Delsarte–Yudin and Cohn–Woo three-point bounds for 57 particles on the sphere S¹² with the logarithmic repulsion −ln r

N = 57 classical particles lie on the unit sphere in ℝ¹³, and r is the chord between two. The energy E sums −ln r over all 1596 pairs, and E₀ is its minimum.

Bounds are rounded outwards (lower ones down, upper ones up). The percentages that pairs and triples leave or close come from the printed bounds.

With t = x·y = 1 − r²/2, a pair has f(t) = −½ ln(2 − 2t). The zonal polynomials of S¹² are P₁ = t, P₂ = (13t² − 1)/12, P₃ = (5t³ − t)/4, P₄ = (85t⁴ − 30t² + 1)/56, … By the addition theorem, each structure factor S_k = 1 + (2/57) Σ_pairs P_k(t) is a sum of squares. For h = Σ c_k P_k,
E = 1624.5 c₀ − 28.5 h(1) + Σ_pairs (f − h) + 28.5 Σ_(k≥1) c_k S_k,
so E₀ ≥ 1624.5 c₀ − 28.5 h(1) if h ≤ f and c₁, c₂, … ≥ 0.

Where should h touch f? The uniform moments are ⟨t^j⟩ = 0, 1/13, 0, 1/65, … If S₁ to S_m vanished, a particle's 56 partners would have Σ t^j = 57⟨t^j⟩ − 1 = −1, 44/13, −1, −8/65, … up to j = m. Rule m, the Gauss or Radau quadrature for these sums, puts w partners at each root t of a polynomial. As f's derivatives are nonnegative, its Hermite interpolant there is an h ≤ f. Each has c_k ≥ 0, and proves E₀ ≥ 28.5 Σ w f. The last column is the rule's own 1 + Σ w P_(m+1)(t), which no real configuration can make negative. All entries are calculated from the unrounded t and w.
m | polynomial | t (w) | f(t) | lower bound | S_(m+1)
1 | 56t + 1 | −0.018 (56) | −0.3554 | −567.3 | −3.6
2 | (t + 1)(715t − 31) | −1 (3.29), 0.043 (52.71) | −0.6931, −0.3244 | −552.29 | −2.9
3 | 559t² + 156t − 31 | −0.413 (15.55), 0.134 (40.45) | −0.5195, −0.2745 | −546.746 | 0.90
At m = 4 the rule needs w = −2.2 at t = −1. Rule 3 has S₅ = 1.6, S₆ = 1.0, S₇ = 0.77, S₈ = 1.0, S₉ = 1.1, and nothing negative up to k = 16, so by duality those degrees add nothing.

For an explicit h of degree 3, round the nodes to −0.4, −0.4, 0.15, 0.15 (doubled where h is tangent). Calculated unrounded and shown to 6 decimals, f's divided differences are
order 0: −0.51481, −0.51481, −0.265314, −0.265314
order 1: 0.357143, 0.453628, 0.588235
order 2: 0.175428, 0.24474
order 3: 0.126021
h = −0.51481 + 0.357143(t + 0.4) + 0.175428(t + 0.4)² + 0.126021(t + 0.4)²(t − 0.15)
= −0.346909 + 0.502526t + 0.257342t² + 0.126021t³
= −0.327113 + 0.527731 P₁ + 0.237547 P₂ + 0.100817 P₃.
Here f − h = (t + 0.4)²(t − 0.15)² f⁽⁴⁾(ξ)/24 ≥ 0, h(1) = 0.53898 and E₀ ≥ −546.76.

Could real particles follow rule 3? Call its shells A, B. The polynomials ℓ_a = Σ ℓ_ak P_k that are 1 on shell a and 0 on the others are 0.2451 − 1.8266 P₁, 0.7549 + 1.8266 P₁. Sums of their products would be uniform averages, so a pair in shell c, at t, would carry 57 Σ ℓ_ak ℓ_bk P_k(t)/n_k − ℓ_a(1)δ_bc − ℓ_b(1)δ_ac triangles with the other sides a and b, where n_k = 1, 13 counts harmonics. The table uses the unrounded t and ℓ.
ab on c | Gram determinant | count
AA on A | 0.346 | 0.542
AB on A | 0.686 | 14.011
BB on A | 0.778 | 26.435
AA on B | 0.686 | 5.388
AB on B | 0.778 | 10.165
BB on B | 0.951 | 29.281
The counts aren't all integers. About one particle, each of its B partners would see others at azimuthal cosines −0.439 (×10.165), 0.118 (×29.281), so (from the unrounded values) their structure factors on S¹¹ would start 0, 0, 0.24, 1.04, 1.47, 0.94.

For three distinct particles x, y, z let u = x·y, v = x·z, p = y·z − uv and q = (1 − u²)(1 − v²). The zonal polynomials of the azimuths about x become Q₀ = 1, Q₁ = p, Q₂ = (12p² − q)/11, Q₃ = (14p³ − 3pq)/11, Q₄ = (224p⁴ − 84p²q + 3q²)/143, Q₅ = (288p⁵ − 160p³q + 15pq²)/143, … Averaged over triples, M_k[i, j] = 55⟨u^i v^j Q_k⟩ + ⟨u^(i+j) (1 − u²)^k⟩ is positive semidefinite, by the same addition theorem, and the Gram determinant requires q ≥ p². A semidefinite program adds this up to total degree D, and interval arithmetic verifies its bound.
D | moments | nearest shells t (w) with w > 0.06, uncertified | lower bound | seconds
6 | 22 | −0.41 (15.6), 0.13 (40.4) | no gain | 0.1
8 | 40 | −0.41 (15.6), 0.13 (40.4) | no gain | 0.4
10 | 66 | −0.41 (15.6), 0.13 (40.4) | no gain | 0.7
12 | 101 | −0.41 (15.6), 0.13 (40.4) | no gain | 1.8

The best of 1000 numerical descents has, numerically, 5 kinds of site (32 + 8 + 8 + 8 + 1), with t from −0.532 to 0.267. Its verified energy gives −546.746 ≤ E₀ ≤ −546.596. Random positions average −518.50, so the correlation energy (the amount that the upper bound saves) is 28.10. Pairs alone leave 0.53% of the correlation energy. Triples close 0% of that at D = 6, 0% at D = 8, 0% at D = 10 and 0% at D = 12, leaving 0.53%.